Temple and Schur bounds for V₅ as a 5-site fragment of the triangular lattice

Sites 1, 5 are V³⁺ (s = 1); sites 2, 3, 4 are V⁴⁺ (s = 1/2). H = Σ J Sᵢ·Sⱼ over 6 bonds (model values, cm⁻¹):
J = 70 on 2–3
J = 60 on 2–4, 3–4
J = 40 on 1–2, 1–3, 3–5
Bound E(S), the lowest energy of total spin S, and find the ground state's spin.

Bounds are rounded outwards (lower ones down, upper ones up), and the squared elements w and the terms of Schur's sum are rounded up. Errors and differences come from the printed numbers.

With S(…) summing spins, H is H₀ = 40 S(1,4)·S₂ + 40 S(1,2,4,5)·S₃ plus V = 30 S₂·S₃ + 20 S₂·S₄ + 20 S₃·S₄. If S(1,4), S(1,2,4) and S(1,2,4,5) have spins a, b and c, H₀ has Kambe's levels ε = −20 a(a+1) + 20 b(b+1) − 20 c(c+1) + 20 S(S+1) − 30. Piece by piece,
  10 S(2,3,4)² ≥ 10×(1/2)×(3/2) = 7.5
  10 S₂·S₃ ≥ −10×(1/2)×(1/2 + 1) = −7.5
Pairs in several pieces get their full J: 20 + 10 = 30 on 2–3. Subtract the squares' s(s+1) terms, 30×0.75 = 22.5. So V ≥ 7.5 − 7.5 − 22.5 = −22.5.

By Weyl, a sector's nth level is at least its nth ε − 22.5; ρ is this bound for n = 2. Its first Kambe state has ⟨H⟩ = η ≥ E, where each bond of V adds J × projection factors × the dot product of the groups it joins. V's squared elements w to other states follow from 6j symbols, and only nonzero ones are listed. Temple gives E ≥ η − Σw/(ρ − η) if η < ρ. The Schur complement gives E ≥ L if L < ρ and Σ w/(ε − 22.5 − L) ≤ η − L.

S = 3/2, 7 multiplets: (a, b, c) = (3/2, 1, 2) at ε = −110, (1/2, 1, 2) at −50, (3/2, 1, 1) at −30, (3/2, 2, 2) at −30, …
  η = −110 + 30×(−1/8)×(−3/2) + 20×(1/3)×(−5/4) + 20×(5/24)×(−3/2) = −2855/24, between −118.959 and −118.958, and ρ = −72.5.
  To (1/2, 1, 2) at −50: w = (8×20 − 3×20)²×1/288 < 34.73
  To (3/2, 1, 1) at −30: w = (3×30 − 5×20)²×5/2304 < 0.2171
  To (3/2, 2, 2) at −30: w = (3×30 − 20)²×1/256 < 19.15
  To (1/2, 0, 1) at −10: w = 20²×5/36 < 55.56
  To (1/2, 1, 1) at 30: w = 20²×5/288 < 6.945
  To (3/2, 2, 1) at 50: w = (3×30 − 20)²×1/2304 < 2.127
  Temple: E ≥ −118.959 − 118.7291/46.458 ≥ −121.52.
  Schur: L = −120.67 works, as 34.73/48.17 + 0.2171/68.17 + 19.15/68.17 + 55.56/88.17 + 6.945/128.17 + 2.127/148.17 ≤ 0.721 + 0.004 + 0.281 + 0.631 + 0.055 + 0.015 = 1.707 ≤ 1.711.

S = 1/2, 6 multiplets: (a, b, c) = (3/2, 1, 1) at ε = −90, (1/2, 0, 1) at −70, (3/2, 1, 0) at −50, (1/2, 1, 1) at −30, …
  η = −90 + 30×(−1/8)×(−1) + 20×(1/3)×(−5/4) + 20×(5/24)×(−1) = −98.75, and ρ = −92.5.
  To (1/2, 0, 1) at −70: w = 20²×1/9 < 44.45
  To (3/2, 1, 0) at −50: w = (3×30 − 5×20)²×1/288 < 0.3473
  To (1/2, 1, 1) at −30: w = (4×20 − 20)²×1/72 = 50
  To (3/2, 2, 1) at −10: w = (3×30 − 20)²×5/576 < 42.54
  To (1/2, 1, 0) at 10: w = 20²×1/36 < 11.12
  Temple: E ≥ −98.75 − 148.4573/6.25 ≥ −122.51, worse than Weyl's −112.5.
  Schur: L = −104.24 works, as 44.45/11.74 + 0.3473/31.74 + 50/51.74 + 42.54/71.74 + 11.12/91.74 ≤ 3.787 + 0.011 + 0.967 + 0.593 + 0.122 = 5.48 ≤ 5.49.

Diagonalization certifies −120.1205 ≤ E(3/2) ≤ −120.1204. Errors from that upper end, relative to η − E ≈ −118.958 + 120.1204 = 1.1624, with Schur and Ritz keeping the lowest Kambe states exactly:
  Weyl: ≥ −132.5 (1065%)
  Temple: ≥ −121.52 (120%)
  1 state: ≥ −120.67 (47%), ≤ −118.958 (100%)
  2 states: ≥ −120.27 (13%), ≤ −119.54 (50%)
  4 states: ≥ −120.23 (9.4%), ≤ −119.74 (33%)
  5 states: ≥ −120.132 (1.0%), ≤ −120.074 (4.0%)
  6 states: ≥ −120.1249 (0.39%), ≤ −120.102 (1.6%)
Second-order perturbation theory, −118.958 − 34.73/60 − 0.2171/80 − 19.15/80 − 55.56/100 − 6.945/140 − 2.127/160 ≈ −120.40, is too low by 24% of η − E.

For other spins Weyl gives E(5/2) ≥ −72.5 from (3/2, 2, 3), E(7/2) ≥ 67.5 from (3/2, 2, 3). So S = 3/2 is lowest, by between −104.24 + 120.1204 = 15.8804 and −98.75 + 120.1205 = 21.3705 cm⁻¹.